Casimir bounds for Mn₁₁ as a ring of 11 with third-neighbour bonds

All 11 sites are Mn²⁺ (s = 5/2). H = Σ J Sᵢ·Sⱼ over 22 bonds (model values, cm⁻¹):
J = 2 on the path 1–2–…–11, 1–4, 1–9, 1–11, 2–5, 2–10, 3–6, 3–11, 4–7, 5–8, 6–9, 7–10, 8–11
Bound E₀, the lowest of its 3.6×10⁸ energies, by splitting H into solvable pieces.

Bounds are rounded outwards (lower ones down, upper ones up). Gaps, the slack and its shares come from the printed numbers.

If H is a sum of pieces, E₀ is at least the sum of their lowest eigenvalues. S(A) sums the spins on the sites A, so S(A)² = Σ s(s+1) + 2Σ Sᵢ·Sⱼ. Two such spins of sizes a and b, coupled to c (written a ⊗ b → c), have S(A)·S(B) = [c(c+1) − a(a+1) − b(b+1)]/2. Images are under the 22 symmetries generated by (1 2)(3 11)(4 10)(5 9)(6 8) and (1 11 10 9 8 7 6 5 4 3 2).

Minimizing each bond, E₀ ≥ −22×2×(5/2)×(5/2 + 1) = −385. That would need S₁·S(2,4,9,11) = −4×8.75 = −35, below its minimum −27.5.

A star is a site with some of its neighbours. A linear program shares the couplings among stars:
  S₁·S(2,4,9,11) ≥ −(5/2)×(10 + 1) = −27.5 [11 images]
Pairs in several pieces get their full J: 2×1 = 2 on 1–2, 1–4 (and pairs equivalent by symmetry). So E₀ ≥ −11×27.5 = −302.5. Bicliques such as S(1,3)·S(2,4,11) gain nothing.

S(A)², S(B)² and S(A)·S(B) commute, so mixed pieces are solvable too, bonded or not:
  −(3/100) S₁·S(2,3,5,8,10) + (1/200) S(2,3,5,8,10)² is least at 5/2 ⊗ 15/2 → 10: −(3/100)×(75/4) + (1/200)×(255/4) = −39/160 [22 images]
  −(1/10) S(1,2,4)·S(6,8,9) + (9/200) S(1,2,4)² + (9/200) S(6,8,9)² is least at 1/2 ⊗ 1/2 → 1: −(1/10)×(1/4) + (9/200)×(3/4) + (9/200)×(3/4) = 17/400 [11 images]
  (93/100) S₁·S(2,4,9,11) + (1/8) S(2,4,9,11)² is least at 5/2 ⊗ 9 → 13/2: (93/100)×(−25) + (1/8)×90 = −12 [11 images]
  −(3/4) S₁·S₃ ≥ −(3/4)×(5/2)×(5/2) = −75/16; likewise S₁·S₁₀, S₂·S₄, S₂·S₁₁, S₃·S₅, S₄·S₆, S₅·S₇, S₆·S₈, S₇·S₉, S₈·S₁₀ and S₉·S₁₁
  −(1/100) S₁·S₆ ≥ −(1/100)×(5/2)×(5/2) = −1/16; likewise S₁·S₇, S₂·S₇, S₂·S₈, S₃·S₈, S₃·S₉, S₄·S₉, S₄·S₁₀, S₅·S₁₀, S₅·S₁₁ and S₆·S₁₁
Pairs in several pieces get their full J: 2×93/100 + 2×9/100 + 2×1/100 − 2×3/100 = 2 on 1–2; 3×1/4 + 2×9/100 + 4×1/100 − 4×3/100 − 1/10 − 3/4 = 0 on 1–3; 2×93/100 + 2×9/100 + 6×1/100 − 1/10 = 2 on 1–4; 2×1/4 + 2×1/100 − 4×3/100 − 4×1/10 = 0 on 1–5; 1/4 + 6×1/100 − 1/100 − 3×1/10 = 0 on 1–6 (and pairs equivalent by symmetry). Subtract the squares' s(s+1) terms, (451/50)×(35/4) = 3157/40. So E₀ ≥ −22×39/160 + 11×17/400 − 11×12 − 11×75/16 − 11×1/16 − 3157/40 = −26807/100.

Any state's mean energy bounds E₀ from above. A collinear state with 2, 4, 6, 8, 10 down frustrates 1–9, 1–11, 2–10, 3–11 and gives −18×12.5 + 4×12.5 = −175. In a coupled state Sᵢ acts as gᵢS(A) (projection theorem), with g = 1 at first. Joining A to B adds the energy K times the product S(A)·S(B), where K = Σ J gᵢgⱼ over the bonds between them:
  Align S(1,10) to 5: g = 1/2.
  Align S(2,4,6) to 15/2: g = 1/3.
  Align S(3,5) to 5: g = 1/2.
  Align S(7,9) to 5: g = 1/2.
  S(7,9) with S₈, 5 ⊗ 5/2 → 5/2: product (8.75 − 30 − 8.75)/2 = −15, K = 2×2×(1/2) = 2, energy −30; g scales by (30 − 15)/8.75 = 12/7 and −5/7.
  S(2,4,6) with S(3,5), 15/2 ⊗ 5 → 5/2: product (8.75 − 63.75 − 30)/2 = −42.5, K = 6×2×(1/3)×(1/2) = 2, energy −85; g scales by (63.75 − 42.5)/8.75 = 17/7 and −10/7.
  S(2…6) with S(7,8,9), 5/2 ⊗ 5/2 → 3: product (12 − 8.75 − 8.75)/2 = −2.75, K = 3×2×(17/21)×(6/7) + 2×(−5/7)×(−5/7) = 254/49, energy −1397/98; g scales by 1/2 and 1/2.
  S(2…9) with S₁₁, 3 ⊗ 5/2 → 11/2: product (35.75 − 12 − 8.75)/2 = 7.5, K = 2×2×(−5/14) = −10/7, energy −75/7; g scales by (12 + 7.5)/35.75 = 6/11 and 5/11.
  S(1,10) with S(2…9,11), 5 ⊗ 11/2 → 1/2: product (0.75 − 30 − 35.75)/2 = −32.5, K = 3×2×(17/77)×(1/2) + 3×2×(18/77)×(1/2) + 2×2×(5/11)×(1/2) = 25/11, energy −1625/22.
So E₀ ≤ −30 − 85 − 1397/98 − 75/7 − 1625/22 < −213.83, with S = 1/2.

method | certified E₀ | relative gap to −247.54
22 bonds | ≥ −385.00 | 56%
+ 121 stars | ≥ −302.50 | 22%
+ 33 bicliques | ≥ −302.50 | 22%
66 pieces as above | ≥ −268.07 | 8.3%
best mixed pieces found on pairs, ≤ 6 connected sites, stars or bicliques (<0.1 s) | ≥ −266.36 | 7.6%
SDP, ⟨O†O⟩ ≥ 0 for O linear in the spins (5 moments, <0.1 s) | ≥ −310.77 | 26%
SDP, O quadratic (95 moments, 0.2 s) | ≥ −251.09 | 1.4%
collinear | ≤ −175.00 | 29%
coupled | ≤ −213.83 | 14%
matrix-product state (80 multiplets kept, S = 1/2, 3 s) | ≤ −247.54 | 0

Uncertified ⟨Sᵢ·Sⱼ⟩, averaged over images, in the matrix-product state (coupled state in brackets): −6.70 (−6.13) on 1–2, −4.56 (−3.59) on 1–4. The last split's slack, −247.54 + 268.07 = 20.53, divides among its pieces by how far their means in that state (from unrounded correlations) exceed their minima:
piece | mean | minimum | share with images
−0.75 S₁·S₃ | −3.91 | −4.6875 | 42%
0.93 S₁·S(2,4,9,11) + 0.125 S(2,4,9,11)² | −11.58 | −12 | 23%
−0.1 S(1,2,4)·S(6,8,9) + 0.045 S(1,2,4)² + 0.045 S(6,8,9)² | 0.444 | 0.0425 | 22%
−0.03 S₁·S(2,3,5,8,10) + 0.005 S(2,3,5,8,10)² | −0.147 | −39/160 | 10%
−0.01 S₁·S₆ | 0.01 | −0.0625 | 4%
Rounding makes the shares total 101%.